Ising model on the hexagonal lattice of chains, with J₁, J₂, J₄, J₅, J₆ and J₆′

The infinite hexagonal lattice of chains consists of the integer points (x, y, z), with metric R² = 3x² + 3xy + 3y² + 2z². Each site has a spin σ = ±1, and H = Σ J σᵢσⱼ, counting each pair once, with couplings labelled by symmetry class.

class | R² | example | pairs per site
1 | 2 | (0,0,0) to (0,0,1) | 1
2 | 3 | (0,0,0) to (1,0,0) | 3
4 | 8 | (0,0,0) to (0,0,2) | 1
5 | 9 | (0,0,0) to (1,1,0) | 3
6 | 11 | (0,0,0) to (1,0,2), Δz = ±2 | 6
6′ | 11 | (0,0,0) to (1,1,1), Δz = ±1 | 6

Bound the ground-state energy per site, E₀, for (J₁, J₂, J₄, J₅, J₆, J₆′) = (−8, −4, 1, 2, −1, 1), (8, 5, 1, −3, −2, −3), (−3, 1, 2, −1, −1, 1), (−3, 2, 2, 1, −1, 1) and (3, 2, 1, 2, 1, 1).

With spatial averages C = ⟨σᵢσⱼ⟩, the energy per site is E = J₁C₁ + 3J₂C₂ + J₄C₄ + 3J₅C₅ + 6J₆C₆ + 6J₆′C₆′. An inequality that holds in every state of a small cluster can be averaged over all the cluster's symmetry images. That makes it a linear constraint on these moments in any configuration, periodic or not. Below, a, b, c, … are the values on a cluster's sites, in order, and brackets give the classes of their pairs. Each step adds a constraint that the last optimum violates, and minimizes E again. The steps were picked from a wider search, with the final certificate known.

For (−8, −4, 1, 2, −1, 1), E = −8C₁ − 12C₂ + C₄ + 6C₅ − 6C₆ + 6C₆′. Term by term, E ≥ −39 at the moments (C₁, C₂, C₄, C₅, C₆, C₆′) = (1, 1, −1, −1, 1, −1).
On the triangle a (0,0,0), b (1,0,0), c (1,1,0) [ab, bc in class 2; ac in 5], ⟨(a−b+c)²⟩ = 3 − 4C₂ + 2C₅ ≥ 1, as the sum is odd, so L₁ = 1 − 2C₂ + C₅ ≥ 0. It was −2 at the last optimum; now linear programming gives E ≥ −27 at (1, 1, −1, 1, 1, −1).
On the straight row a (0,0,0), b (0,0,1), c (0,0,2) [ab, bc in 1; ac in 4], (a−b+c)² ≥ 1 gives L₂ = 1 − 2C₁ + C₄ ≥ 0. It was −2; now E ≥ −25 at (1, 1, 1, 1, 1, −1).
On (0,0,0), (1,1,0), (0,0,1) [ac in 1; ab in 5; bc in 6′], (b+c−a)² ≥ 1 gives L₃ = 1 − C₁ − C₅ + C₆′ ≥ 0. It was −2, but (1, 0, 1, −1, 1, −1) still reaches −25.
On (0,0,0), (1,1,0), (1,0,2) [ab in 5; ac, bc in 6], (a+b−c)² ≥ 1 gives L₄ = 1 + C₅ − 2C₆ ≥ 0. It was −2; now E ≥ −19 at (1, 0, 1, −1, 0, −1).
On (2,0,0), (0,1,0), (1,2,0) [all pairs in class 5], (a+b+c)² ≥ 1 gives L₅ = 1 + 3C₅ ≥ 0. It was −2; now E ≥ −17 at (1, 1/3, 1, −1/3, 1/3, −1/3).
The certificate is E + 17 = 6L₁ + L₂ + 6L₃ + 3L₄ + L₅, in which no term is negative. From above, a search of periodic cells suggests σ = −1 only where y ≡ 0, 1 mod 4 (4-site cell). Per cell 0 of 4, 4 of 12, 0 of 4, 8 of 12, 8 of 24 and 16 of 24 pairs are antiparallel, which matches the optimum, so E₀ = −17.
Relative to the ordering energy (a uniformly random configuration’s energy minus this one’s), 17, the gap went 129%, 59%, 47%, 47%, 12%, 0, and dropping one constraint reopens it to 47% (L₁), 12% (L₂), 47% (L₃), 24% (L₄) or 12% (L₅). For general couplings the multipliers are −3J₂/2 on L₁, J₄ on L₂, 6J₆′ on L₃, −3J₆ on L₄, (J₂ + 2J₅ + 2J₆ + 4J₆′)/2 on L₅ and −J₁ − 2J₄ − 6J₆′ on (1 − C₁). Varying J₆ alone, the proof holds for −2 ≤ J₆ ≤ 0. Below −2 the structure is beaten by σ = +1 everywhere, with moments (1, 1, 1, 1, 1, 1).

For (8, 5, 1, −3, −2, −3), E = 8C₁ + 15C₂ + C₄ − 9C₅ − 12C₆ − 18C₆′. With L₁ to L₅, E ≥ −63 at (−1, −1, −1, 1, 1, 1).
On the sites of L₃, (a−b+c)² ≥ 1 gives L₆ = 1 + C₁ − C₅ − C₆′ ≥ 0. It was −2; now E ≥ −45 at (1, −1, 1, 1, 1, 1).
On (0,0,0), (0,1,0), (1,0,2) [ab in 2; ac, bc in 6], (a+b−c)² ≥ 1 gives L₇ = 1 + C₂ − 2C₆ ≥ 0. It was −2; now E ≥ −34 at (0, −1, −1, 0, 0, 1).
On (0,0,0), (1,0,0), (0,1,0) [all pairs in class 2], (a+b+c)² ≥ 1 gives L₈ = 1 + 3C₂ ≥ 0. It was −2; now E ≥ −28 at (0, −1/3, −1, 0, 1/3, 1).
On (0,0,0), (1,1,1), (0,0,2) [ac in 4; ab, bc in 6′], (a−b+c)² ≥ 1 gives L₉ = 1 + C₄ − 2C₆′ ≥ 0. It was −2; now E ≥ −27 at (1, −1/3, 1, 1, 1/3, 1).
On (0,0,0), (1,0,0), (0,0,2) [ab in 2; ac in 4; bc in 6], (a+b−c)² ≥ 1 gives L₁₀ = 1 + C₂ − C₄ − C₆ ≥ 0. It was −2/3; now E ≥ −73/3 at (2/3, −1/3, 1/3, 1, 1/3, 2/3).
On a (0,0,0), b (1,0,0), c (0,1,0), d (0,0,2), e (1,0,2) [ab, ac, bc, de in 2; ad, be in 4; ae, bd, cd, ce in 6], ⟨(a+b+c−d−e)²⟩ = 5 + 8C₂ − 4C₄ − 8C₆ ≥ 1, so L₁₁ = 1 + 2C₂ − C₄ − 2C₆ ≥ 0. It was −2/3; now E ≥ −65/3 at (1/3, −1/3, −1/3, 1, 1/3, 1/3).
The certificate is E + 65/3 = (1/2)L₂ + 9L₆ + 2L₇ + (5/3)L₈ + (9/2)L₉ + 4L₁₁. Take σ = +1 only where 2x − 2y − z ≡ 0, 1 mod 6 (6-site cell). Per cell 2 of 6, 12 of 18, 4 of 6, 0 of 18, 12 of 36 and 12 of 36 pairs are antiparallel, which matches the optimum, so E₀ = −65/3.
Relative to the ordering energy, 65/3, the gap went 191%, 108%, 57%, 29%, 25%, 12%, 0, and dropping one constraint reopens it to 62% (L₆), 6.2% (L₇), 15% (L₈), 29% (L₉) or 12% (L₁₁). Dropping just L₂ costs nothing. The simpler choice of σ = −1 only where x − y ≡ 0 mod 3 (3-site cell) has moments (1, −1/3, 1, 1, −1/3, 1), so the certificate's nonzero term is L₇ = 4/3, and it lies 2·(4/3) = 8/3 above the lower bound.

For (−3, 1, 2, −1, −1, 1), E = −3C₁ + 3C₂ + 2C₄ − 3C₅ − 6C₆ + 6C₆′. With L₁ to L₁₁, E ≥ −11 at (0, −1/3, −1, 0, 1/3, −1).
On the sites of L₉, (a+b+c)² ≥ 1 gives L₁₂ = 1 + C₄ + 2C₆′ ≥ 0. It was −2; now E ≥ −8 at (0, −1/3, −1, 1, 1/3, 0).
The certificate is E + 8 = (1/4)L₂ + (5/2)L₃ + 3L₇ + (7/4)L₁₂ + (1/2)(1 − C₅). Take σ = −1 only where 4x − 4y + 3z ≡ 0, 1, 2, 3, 5, 10 mod 12 (12-site cell). Per cell 6 of 12, 24 of 36, 12 of 12, 0 of 36, 24 of 72 and 36 of 72 pairs are antiparallel, which matches the optimum, so E₀ = −8.
Relative to the ordering energy, 8, the gap went 38%, 0, and dropping one constraint reopens it to 63% (L₃), 38% (L₇) or 38% (L₁₂). Dropping just L₂ costs nothing. For general couplings the multipliers are (2J₄ − J₁ − 6J₆′)/4 on L₂, (6J₆′ − J₁ − 2J₄)/2 on L₃, −3J₆ on L₇, J₂ + J₆ on L₈, (J₁ + 2J₄ + 6J₆′)/4 on L₁₂ and (J₁ + 2J₄ − 6J₅ − 6J₆′)/2 on (1 − C₅). Varying J₅ alone, the proof holds for J₅ ≤ −5/6.

For (−3, 2, 2, 1, −1, 1), E = −3C₁ + 6C₂ + 2C₄ + 3C₅ − 6C₆ + 6C₆′. With L₁ to L₁₂, E ≥ −26/3 at (1/3, −1/3, −1/3, −1/3, 1/3, −1/3).
On a (0,0,−1), b (1,−1,0), c (−1,0,0), d (0,0,0), e (0,1,0), f (1,−1,1), g (−1,0,1), k (0,1,1) [ad, bf, cg, ek in 1; bd, cd, de in 2; ab, ac, ae, df, dg, dk in a further class 3, with R² = 5; bc, be, ce, fg, fk, gk in 5; af, ag, ak in 6; bg, bk, cf, ck, ef, eg in 6′], ⟨(b+c+d+e+f+g+k−a)²⟩ = 8 + 4C₁ + 6C₂ + 12C₅ − 6C₆ + 12C₆′, so L₁₃ = 4 + 2C₁ + 3C₂ + 6C₅ − 3C₆ + 6C₆′ ≥ 0. It was −4/3; now E ≥ −8 at (1/3, −1/3, −1/3, −1/9, 1/3, −1/3).
On a (0,0,0), b (1,0,0), c (0,1,0), d (1,1,0), e (1,0,1) [be in 1; ab, ac, bc, bd, cd in 2; ae, ce, de in 3; ad in 5], ⟨(a+b+c+d−e)²⟩ = 5 − 2C₁ + 10C₂ + 2C₅ − 6C₃ ≥ 1, so 2 − C₁ + 5C₂ + C₅ − 3C₃ ≥ 0. On a (0,0,−1), b (2,−1,0), c (1,0,0), d (1,1,0), e (0,0,1) [bc, cd in 2; ac, ce in 3; ae in 4; bd in 5; ab, ad, be, de in 6′], ⟨(a+b+c+d+e)²⟩ = 5 + 4C₂ + 2C₄ + 2C₅ + 8C₆′ + 4C₃ ≥ 1, so 2 + 2C₂ + C₄ + C₅ + 4C₆′ + 2C₃ ≥ 0. Adding these two with weights 2 and 3 cancels C₃ and leaves L₁₄ = 10 − 2C₁ + 16C₂ + 3C₄ + 5C₅ + 12C₆′ ≥ 0. It was −14/9; now E ≥ −1178/149 at (59/149, −31/149, −31/149, −15/149, 59/149, −59/149).
On a (1,−1,0), b (0,0,0), c (1,0,0), d (0,1,0), e (−1,0,1), f (2,0,1), g (1,−1,2), k (0,0,2), l (1,0,2), m (0,1,2), add these lines, whose means follow the arrows:
  2(ab + ac + bc + bd + cd + gk + gl + kl + km + lm) → 20C₂
  −2(bk + cl) → −4C₄
  2(ad + gm) → 4C₅
  −2(ak + al + bg + bm + cg + cm + dk + dl) − 4(bl + ck) → −24C₆
  ae + af + de + df + eg + em + fg + fm → 8C₆′
Over 2¹⁰ states the least sum is −12, so L₁₅ = 3 + 5C₂ − C₄ + C₅ − 6C₆ + 2C₆′ ≥ 0. It was −164/149; now E ≥ −7 at (0, −1/3, −1, −1/3, 1/3, 0).
The certificate is E + 7 = (97/56)L₂ + (3/56)L₅ + (27/28)L₁₂ + (2/7)L₁₃ + (3/56)L₁₄ + (6/7)L₁₅. Take σ = −1 only where 2y + z ≡ 0, 1 mod 4 (4-site cell). Per cell 2 of 4, 8 of 12, 4 of 4, 8 of 12, 8 of 24 and 12 of 24 pairs are antiparallel, which matches the optimum, so E₀ = −7.
Relative to the ordering energy, 7, the gap went 24%, 14%, 13%, 0, and dropping one constraint reopens it to 35% (L₂), 18% (L₁₂), 4.8% (L₁₃), 2.2% (L₁₄) or 13% (L₁₅). Dropping just L₅ costs nothing. As C₁ = −(61/56)L₂ + (57/56)L₅ + (37/28)L₁₂ − (4/7)L₁₃ + (1/56)L₁₄ + (2/7)L₁₅, any configuration within ε of E₀ has −2ε ≤ C₁ ≤ 19ε.

For (3, 2, 1, 2, 1, 1), E = 3C₁ + 6C₂ + C₄ + 6C₅ + 6C₆ + 6C₆′. With L₁ to L₁₅, E ≥ −46/3 at (−1, −1/3, −1/3, −1/3, −1, −1/3).
On the sites of L₇, (a+b+c)² ≥ 1 gives L₁₆ = 1 + C₂ + 2C₆ ≥ 0. It was −4/3; now E ≥ −10 at (−1, −1/3, −1, −1/3, −1/3, 0).
On the sites of L₃, (a+b+c)² ≥ 1 gives L₁₇ = 1 + C₁ + C₅ + C₆′ ≥ 0. It was −1/3; now E ≥ −55/6 at (−1/2, −1/3, −2/3, −1/3, −1/3, −1/6).
On the sites of L₂, (a+b+c)² ≥ 1 gives L₁₈ = 1 + 2C₁ + C₄ ≥ 0. It was −2/3; now E ≥ −80/9 at (−1/3, −5/27, −1/3, −1/3, −11/27, −1/3).
On a (2,−1,0), b (0,0,0), c (1,1,0), d (0,0,1), e (1,1,1) [bd, ce in 1; ab, ac, bc, de in 5; ad, ae, be, cd in 6′], ⟨(a+b+c+d+e)²⟩ = 5 + 4C₁ + 8C₅ + 8C₆′ ≥ 1, so L₁₉ = 1 + C₁ + 2C₅ + 2C₆′ ≥ 0. It was −2/3; now E ≥ −54/7 at (−1/7, −1/3, −5/7, −1/3, −1/3, −2/21).
On a (0,0,−1), b (2,−1,0), c (0,0,0), d (1,1,0), e (0,0,1) [ac, ce in 1; ae in 4; bc, bd, cd in 5; ab, ad, be, de in 6′], ⟨(a+b+c+d+e)²⟩ = 5 + 4C₁ + 2C₄ + 6C₅ + 8C₆′ ≥ 1, so L₂₀ = 2 + 2C₁ + C₄ + 3C₅ + 4C₆′ ≥ 0. It was −8/21; now E ≥ −22/3 at (−1/3, −1/3, −1/3, −1/3, −1/3, 0).
On a (1,−1,0), b (0,0,0), c (1,0,0), d (2,0,0), e (0,1,0), f (1,1,0), g (0,0,2), k (1,0,2), l (0,1,2), m (1,1,2), add:
  ab + ac + bc + be + cd + ce + cf + df + ef + gk + gl + kl + km + lm → 14C₂
  bg + ck + el + fm → 4C₄
  ad + ae + de → 3C₅
  2(cl + ek) + ag + ak + bk + bl + cg + cm + dk + dm + eg + em + fk + fl → 16C₆
Over 2¹⁰ states the least sum is −7, so L₂₁ = 7 + 14C₂ + 4C₄ + 3C₅ + 16C₆ ≥ 0. It was −16/3; now E ≥ −46/7 at (−5/7, −1/3, 3/7, 3/7, −1/3, −4/7).
The certificate is E + 46/7 = (5/7)L₈ + (13/7)L₁₆ + (15/7)L₁₉ + (3/7)L₂₀ + (1/7)L₂₁. Take σ = −1 only at (0,0,0), (1,0,0), (2,1,0), (0,2,0), (2,0,1), (0,1,1), (1,1,1), (1,2,1), (0,0,2), with periods (1,1,2), (1,−2,2), (−2,1,2) (18-site cell). Per cell 16 of 18, 36 of 54, 4 of 18, 12 of 54, 72 of 108 and 90 of 108 pairs are antiparallel, and the moments are (−7/9, −1/3, 5/9, 5/9, −1/3, −2/3), so −46/7 ≤ E₀ ≤ −58/9. The gap, (1/7)·(8/9) = 8/63, comes from L₂₁ = 8/9. The search did not close it.
Relative to the ordering energy, 58/9, the gap went 138%, 55%, 42%, 38%, 20%, 14%, 2.0%, and dropping one constraint widens it to 6.9% (L₈), 16% (L₁₆), 19% (L₁₉), 3.0% (L₂₀) or 14% (L₂₁). The simpler choice of σ = −1 only where 2x − 2y + 3z ≡ 0, 1, 2, 5, 6, 7 mod 12 (12-site cell) has moments (−2/3, −1/3, 1/3, 5/9, −1/3, −2/3), so the certificate's nonzero term is L₁₉ = 1/9, and it lies (15/7)·(1/9) = 5/21 above the lower bound.

The searches whose results were kept took 2 s.